A donor in a square quantum well in a strong magnetic field

A unit charge sits at the origin, and the electron is kept to 0 < z < 2 by hard walls, with no image forces. In effective atomic units the nonrelativistic electron has H = ½(p + A)² − 25 − 1/r, with A = 25(−y, x, 0), so B = 50, and the lowest Landau level is at 0. In the 3D continuum, enclose E, the second level with L_z = −2.

Bounds, including those on constants and percentages, are rounded outwards (lower ones down, upper ones up), as are the least and greatest depths. Gaps and percentages come from the printed numbers.

Since 1/r ≤ 1/z, one-dimensional hydrogen gives E ≥ −1/8. Binding is measured from the empty well's second level, ½π² ≈ 4.934802.

The Landau level n costs 50n. Let Vₙ(z) be the attraction's element between levels 0 and n. A unit charge at the origin has V₀ = 5·[(3 − 4ζ² + 4ζ⁴)g + 6ζ − 4ζ³]/8, with ζ = 5·|z| and g = √π exp(ζ²) erfc ζ. That peaks at (3/8)√(25π) ≤ 3.33, where (Vₙ/V₀)² = 1/12, 3/128 and 5/512 for n = 1, 2, 3, and falls as 1/|z| − 0.06/|z|³. On n ≥ 1, a computed matrix norm gives 1/r ≤ 0.53n√B, so the attraction and E use at most 0.53/√50 + 4.9349/50 ≤ 0.18 of those levels' cost. Completing the square on them puts E between the second levels of the 1D wells V₀ and
  W = V₀ + Y/0.82,  Y = Σ Vₙχₙ over all n ≥ 1.
Freezing z gives χₙ = Vₙ/(50n), and Schur's test allows the smoothed χₙ = (50n + ½p_z²)⁻¹Vₙ, taken on the whole line. The table's Y is summed from unrounded Vₙ.
z | axial attraction | V₀ | V₁ | V₂ | frozen Y | smoothed Y
0 | ∞ | 3.32 | 0.959 | 0.51 | 0.022 | 0.018
0.075 | 13.3 | 3.19 | 0.849 | 0.42 | 0.017 | 0.015
0.15 | 6.67 | 2.89 | 0.646 | 0.27 | 0.0093 | 0.0090
0.3 | 3.33 | 2.26 | 0.331 | 0.096 | 0.0023 | 0.0026
0.6 | 1.67 | 1.45 | 0.0962 | 0.014 | 1.9e-4 | 2.2e-4
1.5 | 0.667 | 0.650 | 0.00928 | 3.1e-4 | 1.7e-6 | 1.8e-6

The nodes of u″ = −q²u, q² = 2(depth + ε), count the levels below ε. Take ε = 3.65 with the frozen W's greatest depth in each step, and ε = 3.81 with V₀'s least. Start from u(0) = 0, and carry q and u′/u unrounded.
z | greatest | q | final u′/u | least | q | final u′/u
0 to 0.17 | 3.36 | 3.74 | 5.07 | 2.8 | 3.64 | 5.11
0.17 to 0.24 | 2.82 | 3.60 | 3.04 | 2.49 | 3.55 | 3.09
0.24 to 0.3 | 2.51 | 3.51 | 1.93 | 2.26 | 3.48 | 1.97
0.3 to 0.36 | 2.27 | 3.44 | 1.08 | 2.05 | 3.42 | 1.13
0.36 to 0.41 | 2.06 | 3.38 | 0.481 | 1.89 | 3.38 | 0.521
0.41 to 0.47 | 1.91 | 3.33 | −0.190 | 1.73 | 3.33 | −0.148
0.47 to 0.53 | 1.74 | 3.28 | −0.855 | 1.59 | 3.29 | −0.812
0.53 to 0.6 | 1.6 | 3.24 | −1.71 | 1.45 | 3.24 | −1.66
0.6 to 0.7 | 1.46 | 3.20 | −3.36 | 1.28 | 3.19 | −3.27
0.7 to 0.9 | 1.29 | 3.14 | −25.3 | 1.03 | 3.11 | −22.4
0.9 to 1.2 | 1.04 | 3.06 | 2.98 (after a node) | 0.8 | 3.04 | 3.09 (after a node)
1.2 to 1.4 | 0.804 | 2.98 | 0.569 | 0.691 | 3.00 | 0.610
1.4 to 1.5 | 0.694 | 2.95 | −0.308 | 0.648 | 2.99 | −0.291
1.5 to 1.7 | 0.651 | 2.93 | −2.43 | 0.576 | 2.96 | −2.45
1.7 to 2 | 0.578 | 2.91 | −961 | 0.492 | 2.93 | 685 (after a node)
With 1 and 2 nodes, 3.65 ≤ E ≤ 3.81.

With fine steps, and χ₁ to χ_N smoothed and used in the trial f(z)(|0⟩ + Σχₙ|n⟩):
N | lower | upper | gap/binding | seconds
0 | 3.73293 | 3.73387 | 0.078% | 0.08
1 | 3.73289 | 3.73342 | 0.044% | 0.08
3 | 3.73288 | 3.73338 | 0.042% | 0.08
10 | 3.73288 | 3.73338 | 0.042% | 0.08
Relative gaps use the electron's binding energy at the best upper bound, 1.201422. The adiabatic approximation, which keeps V₀ alone, has its level between 3.73379 and 3.73387. So the fine steps account for a gap of at most 0.0067%, and that approximation misses between 0.034% and 0.079% of the binding. The binding energy is overstated 4.2 times by 1/r ≤ 1/z.

The adiabatic state has ⟨V₀⟩ ≈ 1.19, ⟨z⟩ ≈ 1.0 and √⟨z²⟩ ≈ 1.15 (uncertified), and rms distance from the axis √(6/50) ≈ 0.346.

Varying L_z:
L_z | lower | upper
0 | 3.5419 | 3.5448
−1 | 3.65535 | 3.65625
−2 | 3.73288 | 3.73338
−3 | 3.79216 | 3.79249
−4 | 3.84015 | 3.84040
−5 | 3.88044 | 3.88064